C–H stretches of ethaneselenol with 2 quanta

In ethaneselenol (SMILES CC[SeH]), with the dihedral C–C–Se–H near 180°, take 3 C–H bonds that share their C atom, namely those of the CH₃ group, and no other motion. With Δrᵢ a bond's extension and Morse parameters a = 1.94 Å⁻¹, let xᵢ = aᵢΔrᵢ ∈ ℝ, pᵢ = −i∂/∂xᵢ and yᵢ = 1 − exp(−xᵢ). Masses, angles and B3LYP/def2-SVP force constants, rounded, give in cm⁻¹

H = 68.2(p₁² + p₂² + p₃²) − 3.26p₁p₂ − 3.21(p₁p₃ + p₂p₃) + 35300(y₁² + y₂²) + 35100y₃² + 330y₁y₂ + 360(y₁y₃ + y₂y₃).

With eigenvalues E₀ ≤ E₁ ≤ … counted by multiplicity, enclose the cluster E₄ to E₉, in which the bonds share 2 quanta. All claims are about this model, not about experiment.

Bounds, including derived ones and the highest Ritz value, are rounded outwards (lower ones down, upper ones up), and the fraction paid for each cross term is rounded up. Percentages come from the printed numbers.

Uncoupled, the Morse levels are 3103.198(v + ½) − 68.2(v + ½)² for bonds 1, 2 and 3094.395(v + ½) − 68.2(v + ½)² for bond 3. In products of those states the cluster's diagonal energies are 10398.3 for |200⟩, |020⟩; 10535.3 for |110⟩; 10526.6 for |101⟩, |011⟩; 10380.7 for |002⟩. Moving one quantum gives elements such as ⟨200|H|110⟩ = −38.0, ⟨200|H|101⟩ = −36.4, ⟨110|H|101⟩ = −26.7 and ⟨101|H|011⟩ = −27.9; for harmonic bonds 1 and 2 with a single quantum it would be −1.63·22.75 + 165/22.75 = −29.8, where 22.75 is √(35300/68.2). The eigenvalues of this block are the usual local-mode estimate, and are not bounds.

To count levels, pay for each cross term out of its two squares (2|ab| ≤ a² + b²). That leaves 0.952 of the pᵢ² terms and (0.989, 0.989, 0.988) of the yᵢ² terms, so H is at least a sum of Morse oscillators with levels 3011.107(v + ½) − 64.9264(v + ½)² for bonds 1, 2 and 3001.046(v + ½) − 64.9264(v + ½)² for bond 3. It gives E₄ ≥ 10075.4, which is 268 too low. But it has just 10 states with at most 2 quanta, and the lowest of the others, |003⟩, proves E₁₀ ≥ 12686.9.

That is 2120 above the highest Ritz value in those 10 products, 10567.21, so Temple's inequality, with that Ritz vector's variance, gives E₉ ≥ 10562.55. For the other levels it would divide by spacings inside the cluster. Lehmann's method needs only the outer gap: if (H − λ)(H − 12686.9) is negative on a j-dimensional space, then E_(10−j) > λ. The table gives the distance between Lehmann's and Ritz's bounds before rounding, for three levels and for the widest in the cluster, which is also given relative to the cluster's spread of 223.

quanta in the basis | functions | E₀ | E₄ | E₉ | widest | widest/spread | time
≤ 2 | 10 | 0.063 | 8.2 | 4.6 | 8.2 | 3.7% | 60 ms
≤ 4 | 35 | 0.00054 | 1.2 | 0.59 | 1.2 | 0.54% | 60 ms
≤ 6 | 84 | 9.9×10⁻⁶ | 0.015 | 0.010 | 0.015 | 0.0067% | 200 ms
≤ 8 | 165 | 5.5×10⁻⁷ | 0.00041 | 0.00027 | 0.00041 | 0.00018% | 400 ms

The best enclosures are 4598.81520 ≤ E₀ ≤ 4598.81521 and the following. The last column is the Ritz state's weight on products with all quanta in one bond, uncertified.

level | enclosure | block's eigenvalue | which is | weight
E₄ | [10343.0133, 10343.0138] | 10346.07 | too high | 0.76
E₅ | [10378.8016, 10378.8021] | 10381.16 | too high | 0.94
E₆ | [10389.0582, 10389.0587] | 10391.39 | too high | 0.95
E₇ | [10515.5576, 10515.5581] | 10517.45 | too high | 0.25
E₈ | [10560.9275, 10560.9279] | 10562.59 | too high | 0.05
E₉ | [10565.5163, 10565.5167] | 10567.19 | too high | 0.05

The same calculation encloses the lower clusters. The lowest 3 levels of a cluster span [86.075, 86.076] with 1 quantum and [46.044, 46.046] with 2. So for these C–H bonds the span provably shrinks from 1 to 2 quanta.

Gaps and ratios use the printed bounds unless stated. Intermediate decimals and uncertified values are each rounded from full precision.